Bounds on the spin states of a ligand-bridged ring of three spin-1/2 ions, with an extra electron

The cluster has six orbitals and 10 electrons, with model parameters in eV:
- ions A, B and C: orbital d₁ at ε = −2; U = 4
- ligands L, M and P: orbital p at ε = −4; U = 4
Each atom has Σ εᵢnᵢ + U Σ nᵢ↑nᵢ↓. The hopping −t Σσ (c†ᵢσ cⱼσ + h.c.) has t = 1.2 for A(d₁)–L(p), B(d₁)–L(p), B(d₁)–M(p), C(d₁)–M(p), C(d₁)–P(p) and A(d₁)–P(p).

E(S) is this finite model's lowest energy with total spin S, measured from −16 eV, the rounded minimum without hopping. Which spin is lowest, and how much of the Hilbert space does a proof need?

Bounds are rounded outwards (lower ones down, upper ones up, after a tiny safety margin that can shift even round values). Unless stated otherwise, differences and percentages come from the printed numbers, and those marked ≤ are rounded up.

Write n(s) for an atom with n electrons and spin s. The atomic multiplets used below are
- A, B and C: 0(0) at 0; 1(1/2) at −2; 2(0) at 0
- L, M and P: 0(0) at 0; 1(1/2) at −4; 2(0) at −4

Sort the states of spin S into classes by the multiplet on each atom, merging classes that differ by a symmetry of the bond pattern. If a state's parts have lengths xₖ, then ⟨H⟩ ≥ Σ fₖxₖ² − 2Σ τₖₗxₖxₗ, where fₖ is class k's atomic energy and τₖₗ, for l < k, is the norm of the hopping between two classes. So this comparison matrix's lowest eigenvalue bounds E(S) from below. The matrix has six classes for S = 0 and four classes for S = 1.

class | A L B M C P | f | τ to earlier rows, S = 0 | τ to earlier rows, S = 1 | x² at the bound, S = 0 | true weight
1 | 2(0) 2(0) 1(1/2) 2(0) 1(1/2) 2(0) | 0 | – | – | 0.450 | 0.450
2 | 2(0) 2(0) 1(1/2) 2(0) 2(0) 1(1/2) | 2 | 2.40 to 1 | 2.08 to 1 | 0.221 | 0.221
3 | 2(0) 2(0) 2(0) 2(0) 1(1/2) 1(1/2) | 2 | 1.70 to 1 | 1.70 to 1 | 0.214 | 0.214
4 | 2(0) 2(0) 2(0) 1(1/2) 2(0) 1(1/2) | 4 | 2.40 to 2, 1.70 to 3 | 2.08 to 2, 1.70 to 3 | 0.078 | 0.078
5 | 2(0) 2(0) 2(0) 2(0) 0(0) 2(0) | 4 | 2.40 to 3 | no such state | 0.026 | 0.026
6 | 2(0) 2(0) 2(0) 2(0) 2(0) 0(0) | 8 | 2.40 to 3 | no such state | 0.011 | 0.011

With their entries unrounded, the matrices' lowest eigenvalues are at least −2.8528 and −2.2896. Next, keep all states below a cut in f. Alone they give an upper bound. Keeping their coupling to the rest, whose own block is replaced by floors from its comparison matrix, gives a lower bound. For S = 0 the cuts keep 3, 12 and 18 of 21 states. The last row is a verified diagonalization, and the others took 0.07 s in all.

method | E(0) | E(1)
classes by charge alone | ≥ −2.853 | ≥ −2.290
classes by multiplet | ≥ −2.853 | ≥ −2.290
cut at 1 eV | [−2.853, 0.001] | [−2.290, 0.001]
cut at 3 eV | [−2.853, −2.104] | [−2.163, −1.863]
cut at 6 eV | [−2.853, −2.747] | [−2.163, −2.162]
all states | [−2.8528, −2.8527] | [−2.1621, −2.1620]

For S = 0 the multiplet bound is tight to 10⁻⁶ eV before rounding. The ground state is a singlet, and the triplet is 690.6 to 690.8 meV higher. Given its upper bound, the rows down to classes by charge alone already exclude the other spin shown.

With every hopping scaled, the bound by multiplet and a numerical eigenvector give these brackets.

factor | E(0) | E(1) | width/|E(0)|
0.25 | [−0.25869, −0.25868] | [−0.2136, −0.2102] | ≤0.01%
0.5 | [−0.92979, −0.92978] | [−0.757, −0.728] | ≤0.01%
1.5 | [−5.04840, −5.04839] | [−4.034, −3.795] | ≤0.01%
2 | [−7.33592, −7.33591] | [−5.849, −5.503] | ≤0.01%